Order of two Bloch levels at k = (0, 0, 1) in a body-centred tetragonal lattice with space group I4₁/amd

A particle in the infinite continuum has H = −∇² + V, with

V = −2 C₁ − 0.8 C₂
C₁ = cos x cos z − sin y sin z
C₂ = cos x cos 3z + sin y sin 3z

The coordinates are the phases bᵢ·r of the conventional cell's reciprocal basis, so ∇² = ∂x² + ∂y² + 0.75∂z², with energies in units of ħ²b₁²/2m. Reciprocal vectors G = (h, j, l) have integer entries with h + j + l even, and |G|² = h² + j² + 0.75l².

At Bloch vector k = (0, 0, 1), sector A is even under (x, y, z) → (−x, y, z), and odd under (−y + π/2, −x + π/2, −z + 3π/2). Sector B is even under (x, y + π, −z) and (x, −y + π, z), and odd under (−x, y, z). Bound their lowest levels, E_A and E_B, and Δ = E_B − E_A.

Bounds are rounded outwards (lower ones down, upper ones up), and each term in a sum's upper bound is rounded up. Percentages, and bounds on Δ for this V, come from the printed numbers.

Term by term V ≥ −(2×2 + 0.8×2) = −5.6, and subdividing the cell proves V ≥ v = −2.81.

Sector A has symmetrized waves of kinetic energy 0.75, 1, 2.75, …, of which six are needed.

function | kinetic energy t | mean square
f₁ = cos z + sin z | 0.75 | 1
f₂ = cos x − sin y | 1 | 1
f₃ = cos x cos 2z + sin y cos 2z | 4 | 1/2
f₄ = cos x sin 2z − sin y sin 2z | 4 | 1/2
f₅ = cos x cos 4z − sin y cos 4z | 13 | 1/2
f₆ = cos x sin 4z + sin y sin 4z | 13 | 1/2

C₁f₁ = (1/2) f₂ + (1/2) f₃ + (1/2) f₄
C₂f₁ = (1/2) f₃ − (1/2) f₄ + (1/2) f₅ + (1/2) f₆
Vf₁ = −f₂ − 1.4 f₃ − 0.6 f₄ − 0.4 f₅ − 0.4 f₆

So f₁ has energy θ = 0.75, and squared couplings (after normalization) w₂ = 1² = 1, w₃ = 1.4²/2 = 0.98, w₄ = 0.6²/2 = 0.18, w₅ = 0.4²/2 = 0.08 and w₆ = 0.4²/2 = 0.08. W = V − v is nonnegative with mean 2.81 in f₁, so Cauchy–Schwarz gives W ≥ |Wf₁⟩⟨Wf₁|/⟨f₁, Wf₁⟩ (Aronszajn). This rank-one term lifts the lowest level of −∇² + v from −2.06 to at least E, for any E between that and the next level, −1.81, at which Σ w/(t + v − E) ≤ 2.81²/(E + 2.06) − 2.81. At E = −1.85 the left side is 1/0.04 + 1.16/3.04 + 0.16/12.04 ≤ 25.000 + 0.382 + 0.014 = 25.396 and the right is at least 34.79, so E_A ≥ −1.85. V averages 0 in f₂, so f₁ + u f₂ has energy (0.75 − 2 u + u²)/(1 + u²), and u = 0.88 gives E_A ≤ −0.13.

Sector B starts at t = 1, 2.75, 4, …, of which five are needed.

function | t | mean square
g₁ = sin x | 1 | 1/2
g₂ = sin x sin y sin z | 2.75 | 1/8
g₃ = sin 2x cos z | 4.75 | 1/4
g₄ = sin x sin y sin 3z | 8.75 | 1/8
g₅ = sin 2x cos 3z | 10.75 | 1/4

C₁g₁ = −g₂ + (1/2) g₃
C₂g₁ = g₄ + (1/2) g₅
Vg₁ = 2 g₂ − g₃ − 0.8 g₄ − 0.4 g₅

Here θ = 1, and w₂ = 2²/4 = 1, w₃ = 1²/2 = 0.5, w₄ = 0.8²/4 = 0.16 and w₅ = 0.4²/2 = 0.08. Now W has mean 2.81, and E = −0.44 lies between −1.81 and −0.06. The sum is 1/0.38 + 0.5/2.38 + 0.16/6.38 + 0.08/8.38 ≤ 2.632 + 0.211 + 0.026 + 0.010 = 2.879, against 2.81²/1.37 − 2.81 ≥ 2.953, so E_B ≥ −0.44. V averages 0 in g₂, so g₁ + u g₂ has energy (1 + u + 0.6875 u²)/(1 + 0.25 u²), and u = −0.91 gives E_B ≤ 0.55.

So far −0.31 ≤ Δ ≤ 2.4, which leaves the order open. Now let P project on a sector's n functions of least kinetic energy, listed above or not. Ritz's upper bound ignores the rest. Schur's lower bound keeps the couplings to them, but lowers V to −2.81 among them. Aronszajn's lowers W = V + 2.81 ≥ 0 to WP(PWP)⁻¹PW, and also bounds the second level, which Temple's inequality needs.

sector | n | Ritz (upper) | Schur | Aronszajn | Temple | (upper − best lower)/splitting | time
A | 1 | 0.75 | −2.20 | −1.85 | no bound | 314% | 6 ms
A | 3 | −0.29 | −0.66 | −0.59 | −1.55 | 36% | 4 ms
A | 7 | −0.438 | −0.493 | −0.487 | −0.684 | 5.9% | 5 ms
A | 18 | −0.465 | −0.479 | −0.478 | −0.562 | 1.6% | 7 ms
A | 40 | −0.47581 | −0.47602 | −0.47601 | −0.47872 | 0.024% | 9 ms
A | 89 | −0.4759872 | −0.4759912 | −0.4759911 | −0.4760902 | 0.00047% | 22 ms
B | 1 | 1.00 | −0.73 | −0.44 | −10.42 | 174% | 3 ms
B | 3 | 0.50 | 0.19 | 0.24 | −0.20 | 31% | 4 ms
B | 7 | 0.386 | 0.337 | 0.342 | 0.226 | 5.3% | 6 ms
B | 16 | 0.3524 | 0.3507 | 0.3508 | 0.3402 | 0.19% | 4 ms
B | 39 | 0.351034 | 0.351001 | 0.351001 | 0.350567 | 0.0040% | 10 ms
B | 86 | 0.35100393 | 0.35100369 | 0.35100369 | 0.35099874 | 2.9×10⁻⁵% | 22 ms

Hence 0.82699089 ≤ Δ ≤ 0.82699503, and A is lower. Among all the levels at this k (uncertified), E_A is shared by bands 1 and 2 and E_B is shared by bands 3 and 4.

First-order perturbation theory gives Δ = 0.25. Second order gives 0.75 − 1/0.25 − 1.16/3.25 − 0.16/12.25 ≈ −3.620 for A, which is provably too low, by about 380% of |Δ|. For B it gives 1 − 1/1.75 − 0.5/3.75 − 0.16/7.75 − 0.08/9.75 ≈ 0.266, which is provably too low, by about 10% of |Δ|.

By Hellmann–Feynman, ⟨C⟩ is a level's slope in that term's amplitude. Every term has mean 0 in f₁ and g₁. The means in the converged states are uncertified, and the last column is proved.

term | mean in state A | in state B | Δ without the term
C₁ | 0.75 | 0.54 | [0.282, 0.283]
C₂ | 0.08 | 0.10 | [0.873, 0.874]